Hydrogen in a spherical cavity: Temple and Lehmann bounds

In atomic units, H = −½∇² − 1/r acts in the 3D continuum region r < 4, with ψ = 0 at r = 4. Enclose E, the second level with ℓ = 1. Levels are counted within that sector.

Bounds, including intermediate ones, are rounded outwards (lower ones down, upper ones up). Gaps and percentages come from the printed numbers.

If E < ρ ≤ E₃, the third level, then (H − E)(H − ρ) ≥ 0. That gives Temple's E ≥ ⟨H⟩ − variance/(ρ − ⟨H⟩) whenever ⟨H⟩ < ρ. Removing the wall at r = 4 lowers every level, to the Coulomb level n = 1 + 3 = 4, so E₃ ≥ −1²/(2·4²) = −0.03125. A share 0.18 of the kinetic energy holds −1/r above its level n = 2, −0.125/0.18. The other 0.82 sees the empty cavity, whose third level exceeds 3.715, so E₃ ≥ 0.82·3.715 − 0.125/0.18 ≥ 2.351. The tangent 1/r ≤ (5/8)/r² + 2/5 turns the empty cavity's Bessel order 3/2 into 1. That function's third positive zero exceeds 10.173, so E₃ ≥ 10.173²/32 − 2/5 ≥ 2.834. Rounding down, take ρ = 2.8.

Put r = 4x and write the radial function as r f(x). On 0 < x < 1,
  Hf = [−x f″ − 4f′ − 8f]/(32x).
The measure is x⁴ dx, and f needs f(1) = 0. The first three basis functions are
  f₁ = 1 − x,  Hf₁ = −(1/8)/x + 1/4
  f₂ = x − x²,  Hf₂ = −(1/8)/x + 1/16 + (1/4)x
  f₃ = x² − x³,  Hf₃ = −5/16 + (5/16)x + (1/4)x²
i, j | ⟨fᵢ, fⱼ⟩ | ⟨fᵢ, Hfⱼ⟩ | ⟨Hfᵢ, Hfⱼ⟩
1, 1 | 1/105 | 1/480 | 1/480
1, 2 | 1/168 | 1/560 | 7/2560
2, 2 | 1/252 | 1/560 | 5/1344
1, 3 | 1/252 | 1/672 | 11/3584
2, 3 | 1/360 | 13/8064 | 23/5376
3, 3 | 1/495 | 31/20160 | 41/8064

The 2×2 secular equation 40ε² − 68ε + 9 = 0 has roots 0.14467 and 1.5554 (rounded up), so E ≤ 1.5554. Lehmann's vector, which maximizes the Temple bound, is near
  f = 17f₁ − f₂ = 17 − 18x + x²,
  Hf = −2/x + 67/16 − (1/4)x,
with ⟨H⟩ = 5475/25744 ≈ 0.21267 and variance 0.15557. Subtracting 0.15557/2.5873 ≈ 0.06013 gives E ≥ 0.1525.
The 3×3 secular equation 4096ε³ − 21888ε² + 23520ε − 2937 = 0 has roots 0.14353, 1.2717 and 3.9286 (rounded up), so E ≤ 1.2717. Lehmann's vector is near
  f = 26f₁ − 69f₂ + 39f₃ = 26 − 95x + 108x² − 39x³,
  Hf = (43/8)/x − 10 − (81/16)x + (39/4)x²,
with ⟨H⟩ = 847/666 ≈ 1.2718 and variance 0.05696. Subtracting 0.05696/1.528 ≈ 0.0373 gives E ≥ 1.2345.

More polynomials close the gap, which is given relative to Δ = E₃ − E ≈ 1.77:
functions | Ritz upper | Temple with Ritz's vector | Lehmann lower | gap/Δ | seconds
2 | 1.6 | −0.3 | 0.1 | 0.85 | 0.003
3 | 1.272 | 1.234 | 1.234 | 0.021 | 0.003
4 | 1.266 | 1.213 | 1.247 | 0.011 | 0.004
5 | 1.26154 | 1.26127 | 1.26137 | 9.6e-5 | 0.004
7 | 1.26152123 | 1.26152038 | 1.26152092 | 1.8e-7 | 0.008
9 | 1.26152121489 | 1.26152121334 | 1.26152121446 | 2.4e-10 | 0.01

The lower bound that each floor gives, with three functions (the last is min Hψ/ψ for a polynomial with two nodes):
floor | ρ | Lehmann
free atom | −0.03125 | no bound
shared kinetic energy | 2.351 | 1.2194
inverse-square tangent | 2.834 | 1.2356
local energy | 3.03 | 1.2396
At ρ = 2.8, raising the lower bound from 1.234 to 1.26152121446 closes 72% of the 3-function gap.

Local-energy bounds on the same level with ∂ψ/∂r = −σψ at r = 4:
σ | lower | upper
0 | 0.5505 | 0.5506
0.2 | 0.6073 | 0.6074
2 | 0.9507 | 0.9508
∞ (ψ = 0) | 1.2615 | 1.2616